The head of the 1 ← 0 band of ¹¹³In³²S

For the ²Σ⁺ state of ¹¹³In³²S, with electron spin ignored, let ρ = r/(2.307 Å) > 0 be the scaled bond length and z = 1 − 1/ρ. At rotational quantum number J, in cm⁻¹,

H_J = 0.1271(−d²/dρ² + J(J + 1)/ρ²) + V, V = 242400z² − 451000z³ − 43000z⁴ + 169000z⁵ + 12000000z⁶.

The constant B = 0.1271 belongs to the reduced mass 24.916 u. V was fitted to B3LYP/def2-TZVPP energies from 2.09 to 2.66 Å (rms error 1 cm⁻¹ about its unrounded minimum) and made to keep a single well outside that range; the rounded numbers define H_J.

Its eigenvalues are E(v, J), v = 0, 1, …. The R branch has lines R(J) = E(1, J + 1) − E(0, J). Find a J at which they stop rising and turn back, and prove it. All claims are about this model, not about experiment.

Bounds, including derived ones, are rounded outwards (lower ones down, upper ones up). Widths come from the rounded bounds, not all of which are printed.

An uncertified grid solution has rotational constants B₀ = 0.1267042 and B₁ = 0.1259103. With m = J + 1 the lines are then near 347.20 + 0.2526145m − 0.0007939m², highest at J ≈ 158.1. The centrifugal term −4Dm³, with D = 0.1271²/242400 = 6.66×10⁻⁸, moves this to 147.1, and the grid's own lines peak at J = 143. A proof needs opposite signs for

R(143) − R(142) = E(1, 144) − E(1, 143) − E(0, 143) + E(0, 142),
R(144) − R(143) = E(1, 145) − E(1, 144) − E(0, 144) + E(0, 143).

Upper bounds alone decide neither. Sharp lower bounds up to v = 1 need a rough one on v = 2. Sturm's theorem gives V ≥ 166000(z + 0.003)² − 5 on z < 1. This Kratzer potential has the exact levels 166000·1.003²·(1 − g/n²) − 5, with g = 166000/0.1271 = 1306058.22 and n = v + ½ + √(g + (J + ½)²). Hence E(2, 142) ≥ 3263.2 (n = 1154.178980), E(2, 143) ≥ 3298.5 (n = 1154.303139), E(2, 144) ≥ 3333.9 (n = 1154.428154) and E(2, 145) ≥ 3369.6 (n = 1154.554023).

At J = 144, the 2 functions ρ^(1339.8 + k) exp(−1320ρ), k = 0, 1, have Ritz values θ = 2791.21, 3121.77, rounded up. The residuals (H − θᵢ)φᵢ of the Ritz vectors have the Gram matrix

G ≈ [59.77, −13.00; −13.00, 229.3].

The distances to 3333.9 are d = 542.7, 212.1. Lehmann's lower bounds are the eigenvalues of the matrix form of Temple's formula,

θᵢδᵢⱼ − Gᵢⱼ/√(dᵢdⱼ) ≈ [2791.10, 0.04; 0.04, 3120.68],

namely E(0, 144) ≥ 2791.09 and E(1, 144) ≥ 3120.68.

The table's first two rows take their upper bounds from ρ^1339.8 to ρ^1340.8, times exp(−1320ρ), and each later row adds one power at either end. Widths of enclosures are relative to 2B = 0.2542, the spacing of lines near the band's origin. Bounds that are not printed are kept to 7 decimals. Lehmann's times leave out optimizing the Kratzer potential and the exponents.

lower bounds | width of E(0, 144) | width of E(1, 144) | R(143) − R(142) | R(144) − R(143) | time
Kratzer | 10100% | 28200% | [−98, 98] | [−98, 98] | 200 ms
Lehmann, 2 functions | 47% | 429% | [−1.2, 1.3] | [−1.3, 1.3] | 20 ms
Lehmann, 4 functions | 0.47% | 421% | [−1.1, 1.1] | [−1.1, 1.1] | 20 ms
Lehmann, 6 functions | 0.045% | 0.76% | [−0.0010, 0.0032] | [−0.0030, 0.0012] | 30 ms
Lehmann, 8 functions | 7.9×10⁻⁵% | 0.012% | [0.001067, 0.001122] | [−0.000915, −0.000847] | 40 ms
Lehmann, 10 functions | 3.9×10⁻⁵% | 0.00098% | [0.0010944, 0.0010995] | [−0.0008814, −0.0008762] | 40 ms

Both signs are first decided with 8 functions. The last row gives

J | E(0, J) | E(1, J + 1) | R(J)
142 | [2720.0267397, 2720.0267398] | [3086.0830053, 3086.0830077] | [366.0562655, 366.0562680]
143 | [2755.4697165, 2755.4697166] | [3121.5270790, 3121.5270815] | [366.0573624, 366.0573650]
144 | [2791.1491415, 2791.1491416] | [3157.2056252, 3157.2056277] | [366.0564836, 366.0564862]

So the R branch of ¹¹³In³²S turns back at J = 143, about 18.9 cm⁻¹ above the band's origin. The rigid estimate 158.1 is 15 lines too late, and the corrected one, 147.1, is 4 lines too late.

Gaps and ratios use the printed bounds unless stated. Intermediate decimals and uncertified values are each rounded from full precision, but the formula for the lines and both estimates of J use the printed constants.